Sums of squares for the gap of a 6-state chain with a matrix-product ground state

On an infinite chain with the states |0⟩, |1⟩, |2⟩, |3⟩, |4⟩, |5⟩, Ω has amplitudes ⋯A(s₁)A(s₂)⋯, where
A(0) = [[0,0,0], [1,0,0], [0,−1,0]]
A(1) = [[0,1,0], [0,0,−2], [0,0,0]]
A(2) = [[0,0,0], [1,0,0], [0,0,0]]
A(3) = [[0,0,1], [0,0,0], [0,0,0]]
A(4) = [[0,2,0], [0,0,−1], [0,0,0]]
A(5) = [[2,0,0], [0,3,0], [0,0,1]]
In H = Σhᵢ, each h projects 2 adjacent sites on the kernel of their density matrix in Ω. Bound the bulk gap Δ.

All bounds are rounded outwards (lower ones down, upper ones up). The percentage width comes from the printed bounds, as does the factor after “at least”, which is rounded down.

The entries of A(s₁)A(s₂) give the 2-site states that occur in Ω:
(1,1): |10⟩ + |12⟩ + 2|40⟩ + 2|42⟩ + 4|55⟩
(1,2): 3|15⟩ − |30⟩ + 6|45⟩ + 2|51⟩ + 4|54⟩
(1,3): −2|11⟩ − |14⟩ + |35⟩ − 4|41⟩ − 2|44⟩ + 2|53⟩
(2,1): 2|05⟩ + 2|25⟩ + 3|50⟩ + 3|52⟩
(2,2): |01⟩ + 2|04⟩ + 2|10⟩ + |21⟩ + 2|24⟩ + |40⟩ + 9|55⟩
(2,3): |03⟩ − 2|15⟩ + |23⟩ − |45⟩ − 6|51⟩ − 3|54⟩
(3,1): −|00⟩ − |02⟩
(3,2): −3|05⟩ − |50⟩
(3,3): 2|01⟩ + |04⟩ + |55⟩
They span 9 of 36 dimensions. Products of length 2 span all 3×3 matrices and 3 sites have exactly 9 zero-energy states. So on any longer stretch those differ only by their end indices, and Ω is the infinite chain's only one. The range of h, split into the parts P that it does not mix, is the orthogonal complement, spanned by these vectors:
P₁: |13⟩; |20⟩; |22⟩; |31⟩; |32⟩; |33⟩; |34⟩; |43⟩
P₂: |00⟩ − |02⟩
P₃: |10⟩ − |12⟩ − |24⟩; |21⟩ − |40⟩ + |42⟩; |10⟩ + |12⟩ − |24⟩ − |42⟩; |21⟩ − |24⟩ + |40⟩ − |42⟩; |01⟩ − 2|04⟩ + |21⟩ + |24⟩; |04⟩ + 2|10⟩ + |24⟩ + |40⟩ − |55⟩
P₄: |03⟩ − |23⟩; |03⟩ − |15⟩ + |30⟩ + |54⟩; |23⟩ + |45⟩ + |51⟩ − 2|54⟩; |03⟩ + |23⟩ − 2|30⟩ − |45⟩ + |54⟩; |03⟩ + 2|15⟩ + 2|30⟩ − |54⟩
P₅: 3|25⟩ − 2|52⟩; |05⟩ + 2|25⟩ − 3|50⟩ + |52⟩
P₆: |11⟩ − |44⟩; |11⟩ + |53⟩; |14⟩ + |35⟩; |11⟩ − |14⟩ + |35⟩; |41⟩ − |44⟩ + |53⟩

The transfer map E(X) = ΣA(s)XA(s)ᵀ is [[4,5,1], [2,9,5], [0,1,1]] on X₁₁,X₂₂,X₃₃, [[6,−4], [−1,3]] on X₁₂,X₂₃ (likewise transposed) and 2 on X₁₃ (likewise transposed). From (x − 2)⁴(x − 7)²(x³ − 14x² + 34x − 8) = 0 its top eigenvalue is λ = 10.97, with left eigenvector L = diag(1, 3.483, 1.848) and right R = diag(1, 1.366, 0.1370). The next in modulus is 7, so the correlation length is 2.23.

One site has density matrix [[0.0911,0,0.0528,0,0,0], [0,0.0497,0,0,0.0559,0], [0.0528,0,0.0528,0,0,0], [0,0,0,0.00208,0,0], [0,0.0559,0,0,0.0901,0], [0,0,0,0,0,0.714]], whose diagonal entries add up to 1 before rounding. A single mode Σₓe^(ikx)(Oₓ − ⟨O⟩)Ω is orthogonal to Ω, so Δ is at most its energy f/S, where f and S are the Fourier sums over all x of ⟨O₀†HOₓ⟩ and of the connected Cₓ = ⟨O₀†Oₓ⟩. Cₓ and S come from unrounded values. The 9 best distinct bounds from the |s⟩⟨t| (all of these have ⟨O⟩ = 0), with k the best multiple of π/2 or π/3 for each O:
O | C₀, C₁, C₂ | f | k | S | Δ ≤
|0⟩⟨1| | 0.0497, 0.0132, 0.00240 | 0.048434 + 0.0051229 cos k | 0 | 0.081891 | 0.655
|0⟩⟨4| | 0.0901, 0.0132, 0.00240 | 0.07239 − 0.007109 cos k | 0 | 0.1223 | 0.534
|0⟩⟨5| | 0.714, 0.0394, 0.0408 | 0.5318 − 0.2167 cos k | 0 | 1.038 | 0.304
|4⟩⟨5| | 0.714, 0.0473, 0.0364 | 0.7613 − 0.2455 cos k | 0 | 1.018 | 0.507
|5⟩⟨0| | 0.0911, 0.0394, 0.0408 | 0.0515 − 0.00919 cos k | 0 | 0.415 | 0.102
|5⟩⟨1| | 0.0497, 0.0193, 0.0195 | 0.0327 − 0.00680 cos k | 0 | 0.205 | 0.127
|5⟩⟨2| | 0.0528, 0.0289, 0.0158 | 0.0253 + 0.00818 cos k | 0 | 0.195 | 0.172
|5⟩⟨3| | 0.00208, 0.000379, 0.0000692 | 0.002033 + 0.0001073 cos k | 0 | 0.003007 | 0.712
|5⟩⟨4| | 0.0901, 0.0473, 0.0364 | 0.0487 + 0.00114 cos k | 0 | 0.394 | 0.127
Optimizing a plane wave of one tensor B that replaces the A's on 1, 2 sites (45, 270 parameters, 0.2 s) gives Δ ≤ 0.0325, 0.0319 at k = 0.

Lower bounds. Let εₘ be the least nonzero level of m consecutive terms with open ends. Terms more than 1 apart commute, so their products are ≥ 0, and ‖h‖ ≤ 1. Squaring the block and adding its translates, as Knabe did, then gives Δ ≥ (mεₘ − 1)/(m − 1), which no length below makes positive. More flexibly, a semidefinite program makes Σᵢⱼhᵢhⱼ/(m − |i − j|) − γΣhᵢ/m + Y⊗1 − 1⊗Y ≥ 0 on the block, where Y acts on the excited states of m − 1 terms, within each class of strings that they connect. Over all translates Y cancels and only distant products are missing, so H² ≥ γH and Δ ≥ γ.
m | largest matrix | εₘ ≥ | unknowns in Y | γ | seconds
2 | 42 | 0.1954 | 63 | fails (≈ −0.0028) | 0.1
3 | 220 | 0.1073 | 2908 | 0.0288 | 13

What mattered at m = 3. Each version of that inequality is limited by a worst block state (uncertified), whose products at distance 0, 1, … add up to about the best γ, in units of its energy. With Y = 0 it has 28, 50, 22% of its energy on successive terms, whereas Y forces equal shares.
version | % of its energy in the leading parts of h | products by distance | γ
Y = 0 | P₃: 36, P₄: 34, P₆: 20, P₅: 7, the rest: 3 | 1.000, −1.340, 0.006 | none
no products beyond distance 1 | P₄: 61, P₆: 20, P₃: 15, P₁: 2, the rest: 2 | 1.0000, −0.9886 | 0.0113
full | P₄: 61, P₆: 22, P₃: 13, P₅: 2, the rest: 2 | 1.0000, −0.9792, 0.0081 | 0.0288
The best trial state puts 2, <1, 11, 63, 1, 23% of its energy in P₁, P₂, P₃, P₄, P₅, P₆.

So 0.0288 ≤ Δ ≤ 0.0319, a width of 9.7% of the upper bound. The level ε₃ exceeds Δ by a factor of at least 3.3. A ring of 5 sites has gap 0.0307 (uncertified).